Casimir bounds for Mn₁₁ as an 11-site fragment of the square lattice

All 11 sites are Mn³⁺ (s = 2). H = Σ J Sᵢ·Sⱼ over 14 bonds (model values, cm⁻¹):
J = 12 on 2–5, 4–5, 5–6, 7–8, 8–9, 9–10, 10–11
J = 6 on 1–2, 2–3, 4–8, 5–9, 6–10
J = −4 on 1–4, 3–6
Bound E₀, the lowest of its 4.9×10⁷ energies, by splitting H into solvable pieces.

Bounds are rounded outwards (lower ones down, upper ones up). Gaps, the slack and its shares come from the printed numbers.

If H is a sum of pieces, E₀ is at least the sum of their lowest eigenvalues. S(A) sums the spins on the sites A, so S(A)² = Σ s(s+1) + 2Σ Sᵢ·Sⱼ. Two such spins of sizes a and b, coupled to c (written a ⊗ b → c), have S(A)·S(B) = [c(c+1) − a(a+1) − b(b+1)]/2. Images are under (1 3)(4 6)(7 11)(8 10).

Minimizing each bond, E₀ ≥ −5×6×2×(2 + 1) − 2×4×2×2 − 7×12×2×(2 + 1) = −716. That would need S₅·S(2,4,6,9) = −4×6 = −24, below its minimum −18.

A star is a site with some of its neighbours. A linear program shares the couplings among stars:
  6 S₅·S(2,4,6,9) ≥ −6×2×(8 + 1) = −108
  6 S₅·S(2,4,6) ≥ −6×2×(6 + 1) = −84
  6 S₈·S(4,7,9) ≥ −6×2×(6 + 1) = −84; likewise S₁₀·S(6,9,11)
  6 S₂·S(1,3) ≥ −6×2×(4 + 1) = −60
  6 S₈·S(7,9) ≥ −6×2×(4 + 1) = −60; likewise S₁₀·S(9,11)
  −4 S₁·S₄ ≥ −4×2×2 = −16; likewise S₃·S₆
Pairs in several pieces get their full J: 2×6 = 12 on 2–5, 4–5, 7–8, 8–9 (and pairs equivalent by symmetry). So E₀ ≥ −108 − 84 − 2×84 − 60 − 2×60 − 2×16 = −572. Bicliques such as S(1,5)·S(2,4) gain nothing.

S(A)², S(B)² and S(A)·S(B) commute, so mixed pieces are solvable too, bonded or not:
  8 S₅·S(2,4,6,9) + S(2,4,6,9)² is least at 2 ⊗ 8 → 6: 8×(−18) + 72 = −72
  −2 S₉·S(2,4,5,6) + 0.5 S(2,4,5,6)² is least at 2 ⊗ 4 → 6: −2×8 + 0.5×20 = −6
  3 S₅·S(2,4,6) + 0.5 S(2,4,6)² is least at 2 ⊗ 6 → 4: 3×(−14) + 0.5×42 = −21
  6 S₈·S(4,7,9) ≥ −6×2×(6 + 1) = −84; likewise S₁₀·S(6,9,11)
  −4 S₄·S(1,2) + 3 S(1,2)² is least at 2 ⊗ 1 → 3: −4×2 + 3×2 = −2 [2 images]
  6 S₈·S(7,9) ≥ −6×2×(4 + 1) = −60; likewise S₁₀·S(9,11)
  −4 S₄·S₆ ≥ −4×2×2 = −16
Pairs in several pieces get their full J: 2 + 2×1 − 4 = 0 on 2–4, 4–6; 8 + 3 + 1 = 12 on 2–5, 4–5; 2 − 2 = 0 on 2–9, 4–9; 8 − 2 = 6 on 5–9; 2×6 = 12 on 7–8, 8–9 (and pairs equivalent by symmetry). Subtract the squares' s(s+1) terms, 19.5×6 = 117. So E₀ ≥ −72 − 6 − 21 − 2×84 − 2×2 − 2×60 − 16 − 117 = −524.

Any state's mean energy bounds E₀ from above. A collinear state with 2, 4, 6, 7, 9, 11 down frustrates 1–4, 3–6 and gives −7×48 − 5×24 + 2×16 = −424. In a coupled state Sᵢ acts as gᵢS(A) (projection theorem), with g = 1 at first. Joining A to B adds the energy K times the product S(A)·S(B), where K = Σ J gᵢgⱼ over the bonds between them:
  Align S(1,3,5) to 6: g = 1/3.
  Align S(4,7) to 4: g = 1/2.
  Align S(6,9,11) to 6: g = 1/3.
  S(6,9,11) with S₁₀, 6 ⊗ 2 → 4: product (20 − 42 − 6)/2 = −14, K = 6×(1/3) + 2×12×(1/3) = 10, energy −140; g scales by (42 − 14)/20 = 7/5 and −2/5.
  S(4,7) with S(6,9,10,11), 4 ⊗ 4 → 8: product (72 − 20 − 20)/2 = 16, K = 0, energy 0; g scales by 1/2 and 1/2.
  S(1,3,5) with S₂, 6 ⊗ 2 → 4: product (20 − 42 − 6)/2 = −14, K = 2×6×(1/3) + 12×(1/3) = 8, energy −112; g scales by (42 − 14)/20 = 7/5 and −2/5.
  S(1,2,3,5) with S₈, 4 ⊗ 2 → 6: product (42 − 20 − 6)/2 = 8, K = 0, energy 0; g scales by (20 + 8)/42 = 2/3 and 1/3.
  S(1,2,3,5,8) with S(4,6,7,9,10,11), 6 ⊗ 8 → 2: product (6 − 42 − 72)/2 = −54, K = 5497/1350, energy −219.88.
So E₀ ≤ −140 − 112 − 219.88 = −471.88, with S = 2.

method | certified E₀ | relative gap to −498.48
14 bonds | ≥ −716.00 | 44%
+ 37 stars | ≥ −572.00 | 15%
+ 4 bicliques | ≥ −572.00 | 15%
10 pieces as above | ≥ −524.00 | 5.1%
SDP, ⟨O†O⟩ ≥ 0 for O linear in the spins (31 moments, <0.1 s) | ≥ −649.00 | 30%
SDP, O quadratic (827 moments, 0.8 s) | ≥ −502.20 | 0.75%
collinear | ≤ −424.00 | 15%
coupled | ≤ −471.88 | 5.3%
matrix-product state (80 multiplets kept, S = 6, 3 s) | ≤ −498.48 | 0

Uncertified ⟨Sᵢ·Sⱼ⟩, averaged over images, in the matrix-product state (coupled state in brackets): −4.09 (−4.67) on 1–2, 0.41 (−4.06) on 1–4, −3.15 (−4.67) on 2–5, −4.49 (−4.06) on 4–5, −4.12 (−4.58) on 4–8, −3.91 (−3.92) on 5–9, −4.98 (−4.58) on 7–8, −4.51 (−4.43) on 8–9. The last split's slack, −498.48 + 524 = 25.52, divides among its pieces by how far their means in that state (from unrounded correlations) exceed their minima:
piece | mean | minimum | share with images
−4 S₄·S(1,2) + 3 S(1,2)² | 2.5 | −2 | 35%
6 S₈·S(7,9) | −56.93 | −60 | 24%
6 S₈·S(4,7,9) | −81.65 | −84 | 18%
8 S₅·S(2,4,6,9) + S(2,4,6,9)² | −69.9 | −72 | 8%
−2 S₉·S(2,4,5,6) + 0.5 S(2,4,5,6)² | −4.0 | −6 | 8%
3 S₅·S(2,4,6) + 0.5 S(2,4,6)² | −19.8 | −21 | 5%
−4 S₄·S₆ | −15.60 | −16 | 2%